A strict-correlation bound on the ground state of five electrons hopping on 8 sites of a body-centred cubic lattice

A finite lattice model has five spin-½ electrons, at most two per site. With coordinates in units of 1/√3, the sites are A (1,1,0), B (3,1,0), C (1,3,0), D (0,0,1), E (2,0,1), F (0,2,1), G (2,2,1), H (1,1,2). The Coulomb pair energy 120/r is rounded to w = 120, 104, 73, 63 at squared distances r² = 1, 4/3, 8/3, 11/3. A pair on one site has w = 360. With n_i counting the particles on site i, the Hamiltonian is Ĥ = T + W, where W is the total repulsion and T hops with amplitude −t = −30 along the bonds AD, AE, AF, AG, BE, BG, CF, CG, DH, EH, FH, GH. E₀ is its lowest eigenvalue.

Bounds are rounded outwards (lower ones down, upper ones up). Gaps come from the printed numbers.

The pair energies are
    A   B   C   D   E   F   G   H
A 360 104 104 120 120 120 120 104
B     360  73  63 120  63 120  73
C         360  63  63 120 120  73
D             360 104 104  73 120
E                 360  73 104 120
F                     360 104 120
G                         360 120
H                             360

Upper bounds. Without hopping, the best configuration (list of occupied sites) is BCDEF, with repulsion 73 + 63 + 120 + 63 + 63 + 63 + 120 + 104 + 104 + 73 = 846, so E₀ ≤ 846. A trial vector from diagonalizing 1568 states of least |S_z| gives E₀ ≤ 720.92, with ⟨n⟩ = A 0.20, B 0.93, C 0.93, D 0.90, E 0.69, F 0.69, G 0.26, H 0.40. Gaps are relative to the 125.08 that hopping gains.

Lower bounds. For any potential u, Ĥ = (T + Σ u_i n_i) + (W − Σ u_i n_i). The first part describes free fermions, and is at least the sum of its lowest filled levels, which are rounded down here. The second is classical, and is at least its minimum over the 504 configurations.
1. Take u = 0. The filled levels sum to −2·95.90 − 2·30.00 − 26.55 = −278.35. The classical minimum is 846, at BCDEF. So E₀ ≥ 567.65 (gap 123%).
2. Take the mean field of the trial occupations, Σ_{j≠i} w_ij ⟨n_j⟩ + 180⟨n_i⟩, rounded and shifted: u = (77, 0, 0, 15, 38, 38, 52, 34). The filled levels sum to −2·59.86 − 2·16.52 − 10.06 = −162.82. The classical minimum is 846 − 91 = 755, at BCDEF. So E₀ ≥ 592.18 (gap 103%).
3. Maximize over u, which is Kohn–Sham theory with the strictly correlated functional, and round: u = (77, 9, 9, 0, 31, 31, 78, 37). The filled levels sum to −2·57.66 − 2·11.96 − 11.95 = −151.19. The classical minimum is 897 − 132 = 765, at ABCDH (tied with BCDGH). So E₀ ≥ 613.81 (gap 86%).

Before u is rounded, mixtures of the free ground states and of the classical minima share one density, A 0.22, B 1.00, C 1.00, D 1.00, E 0.55, F 0.55, G 0.24, H 0.45 (uncertified; rounding makes them total 5.01). The gap of 107.11 has two sources: the trial vector lies 61.80 above step 3's sum of levels and 45.31 above its classical minimum. Eight of the vector's likeliest configurations are
configuration | repulsion W | Σu | W − Σu above its minimum | probability
BCDEF | 846 | 80 | 1 | 0.266
BCDEH | 872 | 86 | 21 | 0.087
BCDFH | 872 | 86 | 21 | 0.087
ABCDH | 897 | 132 | 0 | 0.038
BCDEG | 903 | 127 | 11 | 0.038
BCDFG | 903 | 127 | 11 | 0.038
BDEFG | 928 | 149 | 14 | 0.036
CDEFG | 928 | 149 | 14 | 0.036

Changing the hopping, with u optimized anew and each gap relative to that hopping's gain:
t | E₀ ≥, with u = 0 | E₀ ≥, best u | E₀ ≤ | gap
2 | 827.4 | 836.69 | 845.26 | 1158%
8 | 771.7 | 796.24 | 834.55 | 335%
20 | 660.4 | 698.85 | 782.51 | 132%
30 | 567.6 | 613.81 | 720.92 | 86%
80 | 103.7 | 176.26 | 330.11 | 30%
200 | −1009.6 | −924.26 | −737.83 | 12%